Lower bounds from smaller clusters, for charges (−1, +2, −1, −1) of masses (1.5, 1, 1, 1) in a plane

Four point charges move in a continuous plane, with H = Σ pᵢ²/2mᵢ + Σᵢ<ⱼ qᵢqⱼ/rᵢⱼ and ħ = 1. Particles 1 to 4 have charges −1, +2, −1, −1 and masses 1.5, 1, 1, 1. E is the bottom of the spectrum, at zero total momentum, with identical particles symmetric in space. Labels such as 12 name groups of particles. Bound E by splitting H.

Bounds are rounded outwards (lower ones down, upper ones up), with each ν in the sums over pairs rounded down. Gaps, and percentages of them, come from the printed numbers.

If H is split into pieces, E is at least the sum of their ground energies. An attraction −g/r with kinetic energy νk²/2, where the momentum k is conjugate to the separation, has the ground energy −2g²/ν. An isolated pair has ν = 1/mᵢ + 1/mⱼ:
attracting pairs | g | ν | energy alone
12 | 2 | 5/3 | −4.8
23, 24 | 2 | 2 | −4

Drop the repulsions (13, 14, 34) and divide each particle's kinetic energy equally among its attractions. Rounded down, the pairs get ν₁₂ = 1; ν₂₃ = ν₂₄ = 4/3, so E ≥ −2[4/1 + 2 × 4/(4/3)] = −20.000. Better, particle 2 gives 0.56 to 12, 0.22 to 23 and 0.22 to 24. Then ν₁₂ = 1.226; ν₂₃ = ν₂₄ = 1.22, and E ≥ −2[4/1.226 + 2 × 4/1.22] ≥ −19.641.

At zero total momentum p₁ can be eliminated, and any combination Σcₙpₙ with cⱼ − cᵢ = 1 (and c₁ = 0) is conjugate to the separation of i and j. A semidefinite program picks
k₁₂ = p₂ + 0.67p₃ + 0.67p₄, ν₁₂ = 1.465
k₂₃ = −0.24p₂ + 0.76p₃, ν₂₃ = 1.731
k₂₄ = −0.24p₂ + 0.76p₄, ν₂₄ = 1.731
To three decimals, Σνk² is 1.664p₂² + 1.657p₃² + 1.657p₄² + 1.332p₂·p₃ + 1.332p₂·p₄ + 1.315p₃·p₄, and twice the kinetic energy is 1.667p₂² + 1.667p₃² + 1.667p₄² + 1.333p₂·p₃ + 1.333p₂·p₄ + 1.333p₃·p₄. Unrounded, the latter minus the former is positive semidefinite. So E ≥ −2[4/1.465 + 2 × 4/1.731] ≥ −14.704.

A triple can also keep part of a repulsion. Each takes a positive part of the kinetic form, which fixes its three ν (rounded here, with their shares of the isolated values; the rest of each is spent in triples that lack that pair). Its energy is at least inf (hφ)/φ for its Hamiltonian h and any φ > 0 (Barta). Here log φ is a polynomial of 255 terms in compactified distances, and Bernstein expansions verify the infimum. With optimized shares:
123 (and likewise 124): potential −1/r₁₂ − 1.1/r₂₃ + 1/r₁₃, with ν₁₂ = 0.8198 (49%), ν₂₃ = 1.0573 (53%), ν₁₃ = 0.5707 (34%). Its pair 12 alone would have −2.440, and the triple is above −2.8117.
234: potential −0.9/r₂₃ − 0.9/r₂₄ + 1/r₃₄, with ν₂₃ = 0.8870 (44%), ν₂₄ = 0.8870 (44%), ν₃₄ = 0.6172 (31%). Its pair 23 alone would have −1.826, and the triple is above −1.9755.
So E ≥ −2 × 2.8117 − 1.9755 ≥ −7.599.

From above, 200 correlated Gaussians give E ≤ −7.086, in ball arithmetic. Relative to that energy:
pieces | E ≥ | gap | seconds
pairs, equal shares | −20.000 | 182% | –
pairs, tuned shares | −19.641 | 177% | –
pairs, mixed momenta | −14.704 | 108% | 0.02
triples | −7.599 | 7.2% | 93
Thus −7.599 ≤ E ≤ −7.086, from the row for triples. Triples close 93% of the gap that pairs leave.

The rest is uncertified. The triples' own trial energies add up to −7.521, so up to about 15% of their gap comes from bounding them, and the rest from the splitting. With the repulsions dropped, the best triples would give about −14.4. In the Gaussian state the repulsion is 3.32 (13, 14) and 1.26 (34), or 60% of the pairs' gap of 7.618. Each triple's mean in that state exceeds its bound. The last column is the loss, relative to |E|, of the best splitting without that triple and its copies.
triple | mean | excess, over all copies | loss without it
123 (×2) | −2.6392 | 0.3450 | 63%
234 | −1.8082 | 0.1673 | 23%

The relaxations' optimal ⟨1/r⟩, beside the Gaussian state's:
pairs | coupling | pairs' optimum | triples' optimum | Gaussians
12 | −2 | 5.46 | 4.0 | 4.06
13, 14 | +1 | dropped | 1.5 | 1.66
23, 24 | −2 | 4.62 | 2.8 | 2.66
34 | +1 | dropped | 1.1 | 1.26